Temple and Lehmann bounds for a sum of two powers in two dimensions, |m| = 1

In the continuum in two dimensions, H = −∇² + V(r) (ħ = 1, mass ½), with V(r) = r^(3/2) + 4√r. Bound the lowest level E with |m| = 1, using N-term polynomials in r times r^(3/2) e^(−1.5r) or in r² times r^(3/2) e^(−0.6r²) as reduced radial functions. Errors are relative to the kinetic energy.

Bounds are rounded outwards (lower ones down, upper ones up), and Temple's parameter ρ is rounded down. Errors and the gap come from the printed numbers.

Temple's bound, E ≥ ⟨H⟩ − σ²/(ρ − ⟨H⟩) with σ² = ⟨H²⟩ − ⟨H⟩², follows from (H − E)(H − ρ) ≥ 0. It needs a ρ above ⟨H⟩ and no higher than the rest of this sector's spectrum. Interval arithmetic shows V + 0.75/r² ≥ 18.827 + 0.05551104/sinh²(0.32r) − 15.215616 sech²(0.32r). That Pöschl–Teller potential, a constant plus α²s(s − 1)/sinh²(αr) − α²b(b + 1) sech²(αr) with α = 0.32, s = 1.39 and b = 11.7, adds −α²(b − s − 2n)² to that constant for n nodes. It therefore has its second level at 18.827 − (0.32·8.31)² ≈ 11.756, so take ρ = 11.7. For reference, node counting gives 8.1069037 < E < 8.1069038, with a kinetic energy near 2.22. The tables give the N-term Ritz upper bound, that state's variance and Temple bound, and Lehmann's lower bound. Brackets give errors from the middle of the node count's interval.

For u = r^(3/2) e^(−1.5r), Hu/u = 4.5/r − 2.25 + 4√r + r^(3/2). ⟨1/r⟩ = 1, ⟨√r⟩ = 35√3 √π/96 ≈ 1.119264 and ⟨r^(3/2)⟩ = 35√3 √π/64 ≈ 1.678895, so ⟨H⟩ ≈ 8.40595. The square is 20.25/r² − 20.25/r + 36/√r + 5.0625 − 9√r + 16r − 4.5r^(3/2) + 8r² + r³, so ⟨H²⟩ ≈ 30.375 − 20.250 + 34.537 + 5.063 − 10.073 + 21.333 − 7.555 + 17.778 + 4.444 ≈ 75.652 and σ² ≈ 4.992. Temple subtracts 4.992/3.294 ≈ 1.515.
With u normalized and ru added, the matrices of 1, H and H² are S ≈ [[1, 1.33333], [1.33333, 2.22222]], H ≈ [[8.40595, 11.2936], [11.2936, 20.9808]] and G ≈ [[75.6519, 96.4117], [96.4117, 210.782]]. From the unrounded entries, Ritz's equation is λ² − 21.4753λ + 109.844 ≈ 0. Lehmann's bound, the best Temple bound in the span, is the root below ρ of det(G − ρH − λ(H − ρS)), here λ² − 39.4969λ + 242.862 ≈ 0.
N | Ritz | its σ² | its Temple bound | Lehmann
1 | 8.41 (14%) | 4.99 | 6.89 (55%) | 6.89 (55%)
2 | 8.41 (14%) | 5.51 | 6.73 (62%) | 7.61 (22%)
3 | 8.185 (3.5%) | 0.909 | 7.92 (8.4%) | 8.054 (2.4%)
4 | 8.1161 (0.41%) | 0.3555 | 8.016 (4.1%) | 8.076 (1.4%)
6 | 8.1108 (0.18%) | 0.133 | 8.073 (1.5%) | 8.1008 (0.27%)
8 | 8.10707 (0.0075%) | 0.0169 | 8.1023 (0.21%) | 8.1056 (0.059%)
At N = 8 (0.1 s), the Ritz state's innermost 1% of probability carries 81% of σ², and its outermost 1% carries 4%.

For u = r^(3/2) e^(−0.6r²), Hu/u = 4.8 + 4√r + r^(3/2) − 1.44r². ⟨√r⟩ ≈ 1.0825196, ⟨r^(3/2)⟩ ≈ 1.4028046 and ⟨r²⟩ = 5/3 ≈ 1.6666667, so ⟨H⟩ ≈ 8.132883. The square is 23.04 + 38.4√r + 16r + 9.6r^(3/2) − 5.824r² − 11.52r^(5/2) + r³ − 2.88r^(7/2) + 2.0736r⁴, so ⟨H²⟩ ≈ 23.04000 + 41.56875 + 19.41626 + 13.46692 − 9.70667 − 23.38242 + 2.52816 − 9.25851 + 8.64000 ≈ 66.3125 and σ² ≈ 0.1687. Temple subtracts 0.1687/3.567 ≈ 0.04729.
Adding r²u gives S ≈ [[1, 1.66667], [1.66667, 4.16667]], H ≈ [[8.13288, 13.3337], [13.3337, 38.7015]] and G ≈ [[66.3125, 106.239], [106.239, 375.663]]. From the unrounded entries, Ritz's equation is λ² − 20.26293λ + 98.61705 ≈ 0. Lehmann's is λ² − 22.3576λ + 115.401 ≈ 0.
N | Ritz | its σ² | its Temple bound | Lehmann
1 | 8.133 (1.2%) | 0.169 | 8.085 (0.99%) | 8.085 (0.99%)
2 | 8.1241 (0.77%) | 0.151 | 8.081 (1.2%) | 8.086 (0.94%)
3 | 8.10792 (0.046%) | 0.0211 | 8.1020 (0.22%) | 8.1025 (0.20%)
4 | 8.10771 (0.036%) | 0.0173 | 8.1028 (0.18%) | 8.1030 (0.18%)
6 | 8.10706 (0.0070%) | 0.00543 | 8.1055 (0.063%) | 8.1055 (0.063%)
8 | 8.106956 (0.0024%) | 0.00252 | 8.10625 (0.029%) | 8.10626 (0.029%)
At N = 8 (0.2 s), the Ritz state's innermost 1% of probability carries 54% of σ², and its outermost 1% carries 7%. The node count's ρ = 11.87 would take Lehmann's bound to 8.10639 (0.023%).

With ρ = 11.7, the tables give at best 8.10626 ≤ E ≤ 8.106956, a gap of 0.031%.